Boundary terms in a cluster bound for the ionic Hubbard model on the Tasaki square lattice at n = 1/2

Spin-½ electrons move on an infinite two-dimensional lattice with sites A, B and C in each cell. Each cell's bonds, with the far end's cell offset in brackets, are of two types:
  α (base): A–A(1,0), A–A(0,1), with t = 1
  β (teeth): A–B, A–C, B–A(1,0), C–A(0,1), with t = 2
Coordination numbers are 8 for A, and 2 for B and C.

  H = −Σ_bonds t T_ij + Σ_sites [U d_i + ε n_i],

with T_ij = Σ_σ (c†_iσ c_jσ + h.c.), n_i = n_i↑ + n_i↓ and d_i = n_i↑ n_i↓. Here U = 6; ε = −0.5 on A; ε = 0.5 on B and C. There are n = 1/2 electrons per site, or 3/2 per cell, and e is the ground-state energy per site.

Take the cluster A01 B01 A10 C10 A11 B11, with sites numbered 1 to 6 in that order. Sites are named by position, so B10 is site B of cell (1,0). Which equalities between the means of equivalent operators raise its lower bound on e most, starting from equal weights?

Bounds are rounded outwards (lower ones down, upper ones up). Gaps and percentages come from the printed numbers.

Averaging a ground state over the lattice's symmetries keeps its energy and gives equivalent terms equal means. The equivalent sites are B ~ C. So if a cluster operator h has the same total coefficient, for each type of term, as one cell of H − μ Σ n_i, then 3e − 1.5μ = ⟨h⟩, which is at least the lowest level λ of h over all sectors of particle number and Sᶻ. Each bound has its own best μ, and a cluster's means refer to a mixture of the lowest states of h with the right density. The cluster has the bonds α 15 35, β 12 25 34 45 56. Equal weights give
  h = −(T_15 + T_35) − 1.6(T_12 + T_25 + T_34 + T_45 + T_56) + 2(d_1 + d_3 + d_5) + 4(d_2 + d_4 + d_6) − (1/6)(n_1 + n_3 + n_5) + (1/3)(n_2 + n_4 + n_6) − μ[(1/3)(n_1 + n_3 + n_5) + (2/3)(n_2 + n_4 + n_6)],
and e ≥ −2.8549 at μ ≈ −1.50. The largest sector has 400 states. Some of the means that should agree are (uncertified)
  d_1 0.083, d_3 0.083, d_5 0.148;
  n_1 0.719, n_3 0.719, n_5 0.831;
  d_2 0.031, d_4 0.031, d_6 0.002;
  n_2 0.487, n_4 0.487, n_6 0.141;
  T_12 1.137, T_25 0.906, T_34 1.137, T_45 0.906, T_56 0.680.

Upper bounds come from trial states. Uncorrelated sites, filled at random so as to minimize just the on-site terms, have energy −1/12. A Hartree–Fock state with no appreciable local spins and about equal densities on equivalent sites gives e ≤ −2.0122. Separate strips holding 5/6 of the bonds, in matrix-product states of bond dimension 50, give e ≤ −1.9001. A gap is the distance from a lower bound to −2.0122, relative to the energy −1/12 + 2.0122 ≈ 1.9289 gained over the uncorrelated sites.

If operators F and G are equivalent in the lattice, a multiple of F − G may be added to h, and the best one forces ⟨F⟩ = ⟨G⟩. We write X_ij = Σ_σ (c†_iσ c_jσ + h.c.) n_i,−σ and Y_ij = Σ_σ (c†_iσ c_jσ + h.c.)(n_i,−σ − n_j,−σ)². For the five types of operator whose means disagree most, among simple ones on up to three orbitals, imposing just the most violated relation gives
  T_36 − T_14, with mean 0.504: e ≥ −2.8244;
  n_5 T_36 − n_5 T_14, with mean 0.465: e ≥ −2.8156;
  T_12 − T_56, with mean 0.457: e ≥ −2.8139;
  n_2 T_34 − n_6 T_34, with mean 0.412: e ≥ −2.7860;
  n_2 T_35 − n_6 T_35, with mean 0.408: e ≥ −2.7877.
Each step below makes such trials and keeps the best, reoptimizing all coefficients. An arrow is a translation, and ~ another symmetry.
step | F | G | their sites | ⟨F⟩, ⟨G⟩ before | both after | lower bound | its rise as a share of the starting gap
1 | n_2 T_34 | n_6 T_34 | B01 A10 C10 ~ B11 A10 C10 | 0.543, 0.131 | 0.355 | −2.7860 | 8.2%
2 | n_5 T_34 | n_1 T_25 | A11 A10 C10 ~ A01 B01 A11 | 0.814, 0.349 | 0.573 | −2.7382 | 5.7%
3 | n_5 T_12 | n_3 T_45 | A11 A01 B01 ~ A10 C10 A11 | 0.674, 0.349 | 0.539 | −2.7192 | 2.3%
4 | n_5 T_36 | n_5 T_14 | A11 A10 B11 ~ A11 A01 C10 | 0.025, −0.240 | −0.105 | −2.7071 | 1.4%
5 | T_34 | T_56 | A10 C10 ~ A11 B11 | 0.995, 0.748 | 0.879 | −2.6938 | 1.6%
6 | d_5 | d_3 | A11 → A10 | 0.145, 0.053 | 0.125 | −2.6717 | 2.6%
7 | T_36 | T_23 | A10 B11 ~ B01 A10 | 0.173, −0.042 | 0.086 | −2.6634 | 1.0%
8 | n_3 | n_1 | A10 → A01 | 0.854, 0.725 | 0.779 | −2.6542 | 1.1%
9 | d_3 T_15 | d_1 T_35 | A10 A01 A11 ~ A01 A10 A11 | 0.131, 0.048 | 0.079 | −2.6421 | 1.4%
10 | T_12 | T_25 | A01 B01 ~ B01 A11 | 0.960, 0.847 | 0.910 | −2.6366 | 0.7%
11 | d_3 T_56 | d_1 T_45 | A10 A11 B11 ~ A01 C10 A11 | 0.106, 0.059 | 0.077 | −2.6332 | 0.4%
12 | Y_25 | Y_34 | B01 A11 ~ A10 C10 | 0.443, 0.370 | 0.424 | −2.6304 | 0.3%
13 | T_36 | T_14 | A10 B11 ~ A01 C10 | 0.107, 0.039 | 0.080 | −2.6267 | 0.4%
14 | X_15 | X_53 | A01 A11 ~ A11 A10 | 0.313, 0.262 | 0.283 | −2.6247 | 0.2%
15 | n_1 n_4 n_5 | n_3 n_5 n_6 | A01 C10 A11 ~ A10 A11 B11 | 0.130, 0.104 | 0.119 | −2.6231 | 0.2%

At step 6 the largest mismatch, 0.138 between X_54 and X_34, would have gained 0.0092, against 0.0221 for the one kept. Steps 1, 2, 3, 4, 7, 9, 11, 12, 13, 14 and 15 bring in operators that h did not contain. Rounded to three decimals, the final certificate, at μ = −0.829, adds to h
  0.032(n_2 T_34 − n_6 T_34) + 0.002(n_5 T_34 − n_1 T_25) + 0.147(n_5 T_12 − n_3 T_45) + 0.048(n_5 T_36 − n_5 T_14) + 0.97(T_34 − T_56) + 2.934(d_5 − d_3) + 0.123(T_36 − T_23) + 0.618(n_3 − n_1) + 0.721(d_3 T_15 − d_1 T_35) + 0.506(T_12 − T_25) + 0.508(d_3 T_56 − d_1 T_45) + 0.206(Y_25 − Y_34) + 0.36(T_36 − T_14) + 0.245(X_15 − X_53) + 0.356(n_1 n_4 n_5 − n_3 n_5 n_6).
With 0, 1, 2, … electrons the lowest levels are about 0.00, −3.85, −6.626, −6.626, −6.626, −6.625, −6.00, −4.01, −1.56, 2.51, 7.13, 14.80, 23.97. The proved minimum gives e ≥ [−6.6261 − 0.829 × 1.5]/3 = −2.6232. A separate certificate, not shown, has less rounded coefficients, and its own minimum over all particle numbers gives −2.6231.

Optimizing the weights of H's terms imposes 13 relations and gives −2.6468. Whole families, with S_i the spin at i, P_ij = c†_i↑ c†_i↓ c_j↓ c_j↑ + h.c., S_ij = ½ c†_i σ c_j + h.c. (σ being the Pauli matrices) and R_kij = c†_k↑ c†_k↓ (c_i↓ c_j↑ + c_j↓ c_i↑) + h.c., add to that:
family | more relations | lower bound | share of that gap closed
+ n_k T_ij | 27 | −2.6243 | 3.5%
+ S_k·S_ij | 27 | −2.6254 | 3.4%
+ T_ij | 3 | −2.6260 | 3.3%
+ R_kij | 27 | −2.6313 | 2.4%
+ d_k T_ij | 27 | −2.6335 | 2.1%
+ X_ij | 20 | −2.6342 | 2.0%
+ Y_ij | 8 | −2.6355 | 1.8%
+ n_k S_i·S_j | 27 | −2.6366 | 1.6%
+ S_i·S_j | 8 | −2.6407 | 1.0%
+ n_i n_j | 8 | −2.6433 | 0.6%
+ P_ij | 8 | −2.6439 | 0.5%
+ n_i d_j | 20 | −2.6445 | 0.4%
+ d_k S_i·S_j | 27 | −2.6447 | 0.3%
+ n_k n_i n_j | 7 | −2.6457 | 0.2%
+ d_i d_j | 8 | −2.6461 | 0.1%
+ the families on up to two orbitals together | 83 | −2.6162 | 4.8%
The first eight families' largest mismatches at the optimized weights are n_5 T_36 0.154 against n_5 T_14 −0.119; S_2·S_35 −0.010 against S_6·S_35 −0.071; T_36 0.384 against T_23 0.042; R_346 0.100 against R_124 0.026; d_5 T_36 −0.009 against d_5 T_14 −0.048; X_36 0.168 against X_14 0.045; Y_36 0.174 against Y_14 0.039; n_6 S_3·S_5 −0.011 against n_4 S_1·S_5 −0.025.
The last row took 6 s from a warm start, and the 15 chosen relations reach 97% of its gain over their starting point.

The gap 0.6040 of the best bound splits among the terms of H by the difference of their uncertified means:
term | coefficient per site | mean in the bound | in the best trial state | part of the gap
d_i on A | 2 | 0.11528 | 0.15321 | 0.076
n_i on A | −1/6 | 0.78112 | 0.78288 | −0.0003
d_i on B and C | 4 | 0.01490 | 0.03214 | 0.069
n_i on B and C | 1/3 | 0.35944 | 0.35856 | −0.0003
T_ij on α bonds | −2/3 | 0.75854 | 0.42325 | 0.224
T_ij on β bonds | −8/3 | 0.89636 | 0.80780 | 0.236

Result: −2.6162 ≤ e ≤ −2.0122, a gap of 31%. The lower bound comes from adding the families on up to two orbitals together, by a separate certificate that is not shown.